Casimir inequalities for the spin-(1, ½, ½) Heisenberg chain of linked triangles

Each cell n ∈ ℤ has spins aₙ, bₙ and cₙ of lengths 1, ½ and ½ (ħ = 1), and

H = Σₙ [2 (aₙ·bₙ + bₙ·cₙ + aₙ·cₙ) + cₙ·aₙ₊₁].

Bound the ground-state energy per cell, e, in exact rationals by adding angular momenta.

Bounds and percentage ranges are rounded outwards (lower ends down, upper ends up), but a fraction's decimal after ≈ is rounded to the nearest. The gap and percentages come from the printed bounds.

Averaged over n, let x = ⟨aₙ·bₙ⟩, y = ⟨bₙ·cₙ⟩, z = ⟨aₙ·cₙ⟩ and u = ⟨cₙ·aₙ₊₁⟩, so that e = 2x + 2y + 2z + u. A block here is two groups of spins, with one coupling inside each and one between them. The pairs in a group of total length A add up to [A(A + 1) − Σs(s + 1)]/2, and groups of lengths A ≥ B have a scalar product in [−B(A + 1), AB]. A block's lowest level is a linear inequality on the means, and a linear program combines these.

Single bonds give x ≥ −1, y ≥ −3/4, z ≥ −1 and u ≥ −1, so e ≥ −2 − 3/2 − 2 − 1 = −13/2 = −6.5.

Blocks of three spins:
- With b₁ + c₁ of length 0 or 1, a₁·(b₁ + c₁) + 2 b₁·c₁ is at least 0 − 3/2 = −3/2 or −2 + 1/2 = −3/2, so x + 2y + z ≥ −3/2 (the last optimum had −7/2).
- c₁·(a₁ + a₂) ≥ −½×(2 + 1), so z + u ≥ −3/2 (was −2).
Then e = x + (x + 2y + z) + (z + u) ≥ −1 − 3/2 − 3/2 = −4. An optimal point is x = −1, y = 1/4, z = −1, u = −1/2. Such blocks of four, five or six gain nothing in x, y, z and u alone.

All two-group blocks of up to six among seven consecutive spins (ordered a₁, b₁, c₁, a₂, …), with 18 unknowns, stay at −4.

From above, take products of blocks in which two groups at full length are coupled to their least total spin. The projection theorem gives the moments, and a bond between blocks has their product. Periods of 1, 2 and 3 cells were searched.
- Single spins, repeated every cell: point a₁ up and b₁, c₁ down. Then x = −1/2, y = 1/4, z = −1/2 and u = −1/2, so e ≤ −2.
- Pairs, repeated every cell: couple a₁ with b₁ to total spin ½, pointing up, so that ⟨a₁·b₁⟩ = −1, ⟨aᶻ₁⟩ = 2/3 and ⟨bᶻ₁⟩ = −1/6; point c₁ down. Then x = −1, y = 1/12, z = −1/3 and u = −1/3, so e ≤ −17/6 ≈ −2.8333.
- Up to five spins, repeated every cell: couple a₁ with b₁ + c₁ (spin 1) to a singlet, so that, for example, ⟨a₁·b₁⟩ = −1. Then x = −1, y = 1/4, z = −1 and u = 0, so e ≤ −7/2 = −3.5.

Numerically, weighted clusters of 11 spins certify e ≥ −3.6485 (0.4 s for the best cluster tried), and a matrix-product state of bond dimension 32 certifies e ≤ −3.6417 (0.6 s). The gap between the rational bounds −4 and −7/2 is 0.500, about 14% of |e| ≈ 3.6417. By the numerical bounds, the rational lower bound's own error is 70 to 72% of that gap.

The matrix-product state has x = −0.981, y = 0.236, z = −0.925 and u = −0.302 (uncertified). Its excess over −4 is the sum of each inequality's slack times its multiplier:

inequality | slack | multiplier | product
x ≥ −1 | 0.019 | 1 | 0.019
x + 2y + z ≥ −3/2 | 0.066 | 1 | 0.066
z + u ≥ −3/2 | 0.273 | 1 | 0.273

These products, from the rounded means, add up to 0.358.

With coupling J on the u bonds, e = 2x + 2y + 2z + Ju. Other blocks then matter too:
- With a₁ + c₁ of length ½ or 3/2, 3 b₁·(a₁ + c₁) + a₁·c₁ is at least −9/4 − 1 = −13/4 or −15/4 + 1/2 = −13/4, so 3x + 3y + z ≥ −13/4.

J | optimal x, y, z, u | e ≥
0 to 4/3 | −1, 1/4, −1, −1/2 | −7/2 − (1/2)J
4/3 to 8 | −1, 1/12, −1/2, −1 | −17/6 − J